Delsarte–Yudin and Cohn–Woo three-point bounds for 30 axes on ℝP⁴ with the Gaussian core exp(−6r²)

N = 30 undirected axes in ℝ⁵ act as classical particles. Two at an angle θ have the distance r = sin θ. The energy E sums exp(−6r²) over all 435 pairs, and E₀ is its minimum.

Bounds are rounded outwards (lower ones down, upper ones up). The percentages that pairs and triples leave or close come from the printed bounds.

With t = cos²θ, a pair has f(t) = exp(6t − 6). The zonal polynomials of ℝP⁴ are P₁ = (5t − 1)/4, P₂ = (21t² − 14t + 1)/8, P₃ = (429t³ − 495t² + 135t − 5)/64, P₄ = (2431t⁴ − 4004t³ + 2002t² − 308t + 7)/128, … By the addition theorem, each structure factor S_k = 1 + (1/15) Σ_pairs P_k(t) is a sum of squares. For h = Σ c_k P_k,
E = 450 c₀ − 15 h(1) + Σ_pairs (f − h) + 15 Σ_(k≥1) c_k S_k,
so E₀ ≥ 450 c₀ − 15 h(1) if h ≤ f and c₁, c₂, … ≥ 0.

Where should h touch f? The uniform moments are ⟨t^j⟩ = 1/5, 3/35, 1/21, … If S₁ to S_m vanished, a particle's 29 partners would have Σ t^j = 30⟨t^j⟩ − 1 = 5, 11/7, 3/7, … up to j = m. Rule m, the Gauss or Radau quadrature for these sums, puts w partners at each root t of a polynomial. As f's derivatives are nonnegative, its Hermite interpolant there is an h ≤ f. Each has c_k ≥ 0, and proves E₀ ≥ 15 Σ w f. The last column is the rule's own 1 + Σ w P_(m+1)(t), which no real configuration can make negative. All entries are calculated from the unrounded t and w.
m | polynomial | t (w) | f(t) | lower bound | S_(m+1)
1 | 29t − 5 | 5/29 (29) | 0.006974 | 3.03 | −1.9
2 | t(35t − 11) | 0 (13.09), 11/35 (15.91) | 0.002479, 0.01634 | 4.385 | 0.44
At m = 3, 63t² − 14t − 1 has a root outside (0, 1). Rule 2 has S₄ = 2.6, S₅ = −0.28, S₆ = 1.3, S₇ = 1.2, S₈ = 1.0. Imposing S_k ≥ 0 up to k = 14 gives 4.422.

For an explicit h of degree 2, round the nodes to 0, 0.3, 0.3 (doubled where h is tangent). Calculated unrounded and shown to 6 decimals, f's divided differences are
order 0: 0.002479, 0.014996, 0.014996
order 1: 0.041723, 0.089973
order 2: 0.160836
h = 0.002479 + 0.041723t + 0.160836t(t − 0.3)
= 0.002479 − 0.006528t + 0.160836t²
= 0.014959 + 0.080557 P₁ + 0.061271 P₂.
Here f − h = t(t − 0.3)² f⁽³⁾(ξ)/6 ≥ 0, h(1) = 0.15679 and E₀ ≥ 4.37.

Could real particles follow rule 2? Call its shells A, B. The polynomials ℓ_a = Σ ℓ_ak P_k that are 1 on shell a and 0 on the others are 0.3636 − 2.5455 P₁, 0.6364 + 2.5455 P₁. Sums of their products would be uniform averages, so a pair in shell c, at t, would carry 30 Σ ℓ_ak ℓ_bk P_k(t)/n_k − ℓ_a(1)δ_bc − ℓ_b(1)δ_ac triangles with the other sides a and b, where n_k = 1, 14 counts harmonics. The table uses the unrounded t and ℓ.
ab on c | Gram determinant (best signs) | count
AA on A | 1 | 4.86
AB on A | 0.686 | 7.231
BB on A | 0.371 | 8.678
AA on B | 0.686 | 5.95
AB on B | 0.371 | 7.14
BB on B | 0.41 | 7.769
The counts aren't all integers.

For three distinct particles x, y, z let u = x·y, v = x·z, p = y·z − uv and q = (1 − u²)(1 − v²). The zonal polynomials of the azimuths about x become Q₀ = 1, Q₁ = p, Q₂ = (4p² − q)/3, Q₃ = 2p³ − pq, Q₄ = (16p⁴ − 12p²q + q²)/5, Q₅ = (16p⁵ − 16p³q + 3pq²)/3, … Averaged over triples, for i, j of the parity of k, M_k[i, j] = 28⟨u^i v^j Q_k⟩ + ⟨u^(i+j) (1 − u²)^k⟩ is positive semidefinite, by the same addition theorem, and the Gram determinant requires q ≥ p². A semidefinite program adds this up to total degree D, and interval arithmetic verifies its bound (D = 24 lost precision and is left out).
D | moments | nearest shells t (w) with w > 0.06, uncertified | lower bound | seconds
8 | 14 | 0.01 (13.7), 0.32 (15.3) | no gain | 0.4
12 | 33 | 0 (8.4), 0.02 (5.3), 0.32 (15.2) | 4.426 | 0.3
16 | 63 | 0.0001 (9.9), 0.04 (3.9), 0.15 (0.9), 0.33 (14.3) | 4.467 | 0.99
20 | 107 | 0.002 (11.6), 0.09 (3.3), 0.33 (14.1) | 4.474 | 4.3

The best of 1000 numerical descents has, numerically, 2 kinds of site (15 + 15). Its pairs lie at t = 0 (×150), 1/16 (×60), 1/4 (×105), 3/8 (×120), where f = 0.002479, 0.003607, 0.01111, 0.02352. Its verified energy gives 4.474 ≤ E₀ ≤ 4.577. Pairs alone leave 3.4% of the upper bound. Triples close 0% of that at D = 8, 2.6% at D = 12, 29.0% at D = 16 and 33.5% at D = 20, leaving 2.3%.

At D = 16 the gain over pairs (uncertified) falls to 81% without q ≥ p², 94% without M₀, 35% without M₁, 32% without M₂, 23% without M₃, 58% without M₄ and 70% without M₅. These tests don't cover the other constraints. At D = 20, S₁ to S₆ are 0.00027, 0.0085, 0.55, 2.3, 0.13, 1.0 in the relaxed optimum and 0, 0.018, 0.64, 2.1, 0.28, 1.1 in the trial. On the trial, the certificate's slack comes from M₄ (43%), penalized triangles (23%), M₅ (19%), M₂ (10%) and smaller terms (5%).